Quantum Max Cut on a graph with 7 vertices and 10 edges

On 7 qubits, hᵢⱼ = (1 − SWAPᵢⱼ)/2 projects on a singlet. Bound the top eigenvalue λ of Σ hᵢⱼ over the 10 edges 1–2, 1–7, 2–3, 3–4, 3–6, 4–5, 4–6, 5–6, 5–7, 6–7.

Bounds are rounded outwards (lower ones down, upper ones up). Percentages come from the printed bounds, and the share of λ that the matching achieves is rounded down.

Any state's score bounds λ from below. A maximum cut, {1,3,5,6} | {2,4,7}, misses 3–6, 5–6, and scores 8/2 as a product state. Singlets on the matching 1–7, 3–6, 4–5 leave 1/4 on the other edges, and score 3 + 7/4 = 4.75.

From above, a star of d edges has Σh ≤ (d+1)/2, so the positive parts of 2⟨h⟩ − 1 form a fractional matching. Its dual, yᵢ + yⱼ ≥ 1 with y = 1/2 on every vertex, gives λ ≤ (10 + 3.5)/2 = 6.75.

Squares of Hermitian operators are nonnegative, and expand by h² = h and {hᵢⱼ, hᵢₖ} = (hᵢⱼ + hᵢₖ − hⱼₖ)/2. Images are under (1 2)(3 7)(4 5).
  (3 − 2(h₁₂ + h₁₇))² = 9 − 6(h₁₂ + h₁₇) − 2h₂₇, weight 15, 2 images
  (4 − 2(h₃₄ + h₄₆) − 3h₄₅)² = 16 − 7(h₃₄ + h₄₆) − 9h₄₅ − 3(h₃₅ + h₅₆) − 2h₃₆, weight 9, 2 images
  (6 − 3h₁₇ − 2h₅₇ − 4h₆₇)² = 36 − 18h₁₇ − 13h₅₇ − 22h₆₇ − 3h₁₅ − 6h₁₆ − 4h₅₆, weight 5, 2 images
  (3 − 2(h₃₄ + h₃₆ + h₄₆))² = 9 − 6(h₃₄ + h₃₆ + h₄₆), weight 9, 2 images
  (3 − 2(h₄₅ + h₄₆ + h₅₆))² = 9 − 6(h₄₅ + h₄₆ + h₅₆), weight 3
The weighted sum is ≥ 0, with constant 2×15×9 + 2×9×16 + 2×5×36 + 2×9×9 + 3×9 = 1107. Dropping non-edges, each coefficient of −h should reach 182:
  1–2: 2×15×6 = 180, short by 2
  1–7, 2–3: 15×6 + 5×18 = 180, short by 2 each
  3–4, 5–7: 9×7 + 5×13 + 9×6 = 182
  3–6, 6–7: 9×2 + 5×22 + 9×6 = 182
  4–5: 2×9×9 + 3×6 = 180, short by 2
  4–6, 5–6: 9×7 + 9×3 + 5×4 + 9×6 + 3×6 = 182
Since h ≤ 1, λ ≤ (1107 + 8)/182 < 6.1264.

Diagonalization certifies 5.44907 ≤ λ ≤ 5.44908. Measured from the lower end, the stars are 24% off and these squares 12%. At level k of a hierarchy, a semidefinite program finds the best sum of squares of degree-k polynomials in Paulis or swaps:
  Pauli level 1 (12 moments): λ ≤ 7.4850, 37% off
  swap level 1 (69 moments): λ ≤ 5.6605, 3.9% off
  Pauli level 2 (69 moments): λ ≤ 5.5953, 2.7% off
  swap level 2 (125 moments, 0.7 s): λ ≤ 5.44908, <0.001% off

Uncertified ⟨h⟩ at swap level 1 (in brackets, the top eigenstate), for one edge of each symmetry class: 0.69 (0.82) on 1–2, 0.68 (0.54) on 1–7, 0.55 (0.48) on 3–4, 0.52 (0.54) on 3–6, 0.79 (0.65) on 4–5, 0.33 (0.42) on 4–6. The relaxation puts 7.651 on the 21 pairs within {1…7}, where a total spin ≥ 1/2 allows (7 − 1)(7 + 3)/8 = 7.5. That constraint alone gives 5.5981, closing 30% of the gap.

Total spin 7/2 scores 0. For each lower total spin S, the top eigenvalue, and its bound from swap level 1 with ⟨hS²⟩ = S(S+1)⟨h⟩ imposed:
  S = 5/2, irrep [6,1], dimension 7 − 1 = 6: x/2 ≈ 2.599, where x³ − 10x² + 29x − 21 = 0; bound 2.604
  S = 3/2, irrep [5,2], dimension 21 − 7 = 14: 4.384; bound 4.492
  S = 1/2, irrep [4,3], dimension 35 − 21 = 14: 5.449; bound 5.585
Only S = 1/2 has a bound reaching λ.

By the printed squares alone, the matching achieves 4.75/6.1264 ≥ 77.5% of λ.